A Robin wall in a quartic potential

(a) A particle on x > 0, with ψ′(0) = −ψ(0), has H = −d²/dx² + V with V = x⁴/2 (ħ²/2m = 1). Enclose its lowest energy E₀.
(b) As in (a), with V = 4x⁴.
(c) As in (a), with V = 9x⁴.

Bounds are rounded outwards (lower ones down, upper ones up). Gaps and percentages come from the rounded numbers as printed.

(a) The energy is ∫(ψ′² + Vψ²) − ψ(0)². Completing the square with any W gives ∫((ψ′ + Wψ)² + Uψ²), with U = V + W′ − W², plus a boundary term. The boundary term is (W(0) − 1)ψ(0)², so W(0) = 1 gives E₀ ≥ inf U.

For W = 1, U = x⁴/2 − 1, and
  U + 1 = x⁴/2 ≥ 0
so E₀ ≥ −1.

With W = 1 + ax + bx², inf U is largest near a = 0.132 and b = 0.301. For W = 1 + x/8 + x²/4, U = x⁴/2 + x/2 + 1/8 − (x⁴/16 + x³/16 + 33x²/64 + x/4 + 1), and
  U + 7/8 = 7x⁴/16 − x³/16 − 33x²/64 + x/4 = x(x − 2/3)²(7x/16 + 5519/10752) + (27/3584)x(x − 46/27)² ≥ 0
so E₀ ≥ −7/8 = −0.875.

Upper bound. In this form of the energy a trial state needs no condition at 0. Take ψ = (1 + x)φ with φ = e^(−2x), so that ψ′/φ = −2x − 1. Averaging over the normalized φ², ⟨xⁿ⁺¹⟩/⟨xⁿ⟩ = (n + 1)/4, so ⟨x⟩ = 1/4, ⟨x²⟩ = 1/8, ⟨x⁴⟩ = 3/32, ⟨x⁵⟩ = 15/128 and ⟨x⁶⟩ = 45/256. Then
  norm = ⟨x² + 2x + 1⟩ = 1/8 + 1/2 + 1 = 13/8
  kinetic = ⟨4x² + 4x + 1⟩ = 1/2 + 1 + 1 = 5/2
  potential = ⟨x⁶/2 + x⁵ + x⁴/2⟩ = 45/512 + 15/128 + 3/64 = 129/512
Also ψ(0)²/∫φ² = 4, so E₀ ≤ (5/2 + 129/512 − 4)/(13/8) = −639/832 < −0.768.

Take ψ = (1 + 2x + 8x²/3)φ with φ = e^(−3x), so that ψ′/φ = −8x² − 2x/3 − 1. Averaging over the normalized φ², ⟨xⁿ⁺¹⟩/⟨xⁿ⟩ = (n + 1)/6, so ⟨x⟩ = 1/6, ⟨x²⟩ = 1/18, ⟨x³⟩ = 1/36, ⟨x⁴⟩ = 1/54, ⟨x⁵⟩ = 5/324, ⟨x⁶⟩ = 5/324, ⟨x⁷⟩ = 35/1944 and ⟨x⁸⟩ = 35/1458. Then
  norm = ⟨64x⁴/9 + 32x³/3 + 28x²/3 + 4x + 1⟩ = 32/243 + 8/27 + 14/27 + 2/3 + 1 = 635/243
  kinetic = ⟨64x⁴ + 32x³/3 + 148x²/9 + 4x/3 + 1⟩ = 32/27 + 8/27 + 74/81 + 2/9 + 1 = 293/81
  potential = ⟨32x⁸/9 + 16x⁷/3 + 14x⁶/3 + 2x⁵ + x⁴/2⟩ = 560/6561 + 70/729 + 35/486 + 5/162 + 1/108 = 7703/26244
Also ψ(0)²/∫φ² = 6, so E₀ ≤ (293/81 + 7703/26244 − 6)/(635/243) < −0.799.

So −0.875 ≤ E₀ ≤ −0.799, a gap of 41% of the height above the sum of min V and the bare contact level (0.187). Numerically (uncertified) E₀ ≈ −0.8131. On the same scale the lower bounds −1.000 and −0.875 miss it by 100% and 33%, and the upper bounds −0.768 and −0.799 by 24% and 7.5%.

(b) The boundary term is (W(0) − 1)ψ(0)², so W(0) = 1 gives E₀ ≥ inf U.

For W = 1, U = 4x⁴ − 1, and
  U + 1 = 4x⁴ ≥ 0
so E₀ ≥ −1.

With W = 1 + ax + bx², inf U is largest near a = 0.481 and b = 0.983. For W = 1 + 12x/25 + x², U = 4x⁴ + 2x + 12/25 − (x⁴ + 24x³/25 + 1394x²/625 + 24x/25 + 1), and
  U + 8/15 = (x − 5/8)²(3x² + 25984x/9375 + 64/1875) + 689x³/37500 + 9x²/320 ≥ 0
so E₀ ≥ −8/15 > −0.534.

Upper bound. Take ψ = (1 + 5x/2)φ with φ = e^(−3x), so that ψ′/φ = −15x/2 − 1/2. Averaging over the normalized φ², ⟨xⁿ⁺¹⟩/⟨xⁿ⟩ = (n + 1)/6, so ⟨x⟩ = 1/6, ⟨x²⟩ = 1/18, ⟨x⁴⟩ = 1/54, ⟨x⁵⟩ = 5/324 and ⟨x⁶⟩ = 5/324. Then
  norm = ⟨25x²/4 + 5x + 1⟩ = 25/72 + 5/6 + 1 = 157/72
  kinetic = ⟨225x²/4 + 15x/2 + 1/4⟩ = 25/8 + 5/4 + 1/4 = 37/8
  potential = ⟨25x⁶ + 20x⁵ + 4x⁴⟩ = 125/324 + 25/81 + 2/27 = 83/108
Also ψ(0)²/∫φ² = 6, so E₀ ≤ (37/8 + 83/108 − 6)/(157/72) = −131/471 < −0.278.

Take ψ = (1 + 3x + 6x²)φ with φ = e^(−4x), so that ψ′/φ = −24x² − 1. Averaging over the normalized φ², ⟨xⁿ⁺¹⟩/⟨xⁿ⟩ = (n + 1)/8, so ⟨x⟩ = 1/8, ⟨x²⟩ = 1/32, ⟨x³⟩ = 3/256, ⟨x⁴⟩ = 3/512, ⟨x⁵⟩ = 15/4096, ⟨x⁶⟩ = 45/16384, ⟨x⁷⟩ = 315/131072 and ⟨x⁸⟩ = 315/131072. Then
  norm = ⟨36x⁴ + 36x³ + 21x² + 6x + 1⟩ = 27/128 + 27/64 + 21/32 + 3/4 + 1 = 389/128
  kinetic = ⟨576x⁴ + 48x² + 1⟩ = 27/8 + 3/2 + 1 = 47/8
  potential = ⟨144x⁸ + 144x⁷ + 84x⁶ + 24x⁵ + 4x⁴⟩ = 2835/8192 + 2835/8192 + 945/4096 + 45/512 + 3/128 = 1059/1024
Also ψ(0)²/∫φ² = 8, so E₀ ≤ (47/8 + 1059/1024 − 8)/(389/128) = −1117/3112 < −0.358.

So −0.534 ≤ E₀ ≤ −0.358, a gap of 29% of the height above the sum of min V and the bare contact level (0.599). Numerically (uncertified) E₀ ≈ −0.4011. On the same scale the lower bounds −1.000 and −0.534 miss it by 100% and 22%, and the upper bounds −0.278 and −0.358 by 21% and 7.2%.

(c) The boundary term is (W(0) − 1)ψ(0)², so W(0) = 1 gives E₀ ≥ inf U.

For W = 1, U = 9x⁴ − 1, and
  U + 1 = 9x⁴ ≥ 0
so E₀ ≥ −1.

With W = 1 + ax, inf U is largest near a = 0.785. For W = 1 + x, U = 9x⁴ + 1 − (x² + 2x + 1), and
  U + 4/5 = 9x⁴ − x² − 2x + 4/5 = (x − 1/2)²(9x² + 9x + 3/4) + 5(x − 7/20)² ≥ 0
so E₀ ≥ −4/5 = −0.8.

With W = 1 + ax + bx², inf U is largest near a = 0.745 and b = 1.50. For W = 1 + 3x/4 + 3x²/2, U = 9x⁴ + 3x + 3/4 − (9x⁴/4 + 9x³/4 + 57x²/16 + 3x/2 + 1), and
  U + 7/25 = 27x⁴/4 − 9x³/4 − 57x²/16 + 3x/2 + 3/100 = (x − 11/20)²(27x²/4 + 207x/40 + 141/1600) + 63x/2000 + 2139/640000 ≥ 0
so E₀ ≥ −7/25 = −0.28.

Upper bound. Take ψ = (1 + 2x)φ with φ = e^(−3x), so that ψ′/φ = −6x − 1. Averaging over the normalized φ², ⟨xⁿ⁺¹⟩/⟨xⁿ⟩ = (n + 1)/6, so ⟨x⟩ = 1/6, ⟨x²⟩ = 1/18, ⟨x⁴⟩ = 1/54, ⟨x⁵⟩ = 5/324 and ⟨x⁶⟩ = 5/324. Then
  norm = ⟨4x² + 4x + 1⟩ = 2/9 + 2/3 + 1 = 17/9
  kinetic = ⟨36x² + 12x + 1⟩ = 2 + 2 + 1 = 5
  potential = ⟨36x⁶ + 36x⁵ + 9x⁴⟩ = 5/9 + 5/9 + 1/6 = 23/18
Also ψ(0)²/∫φ² = 6, so E₀ ≤ (5 + 23/18 − 6)/(17/9) = 5/34 < 0.148.

So −0.280 ≤ E₀ ≤ 0.148, a gap of 47% of the height above the sum of min V and the bare contact level (0.903). Numerically (uncertified) E₀ ≈ −0.0975. On the same scale the lower bounds −1.000, −0.800 and −0.280 miss it by 100%, 78% and 20%, and the upper by 27%.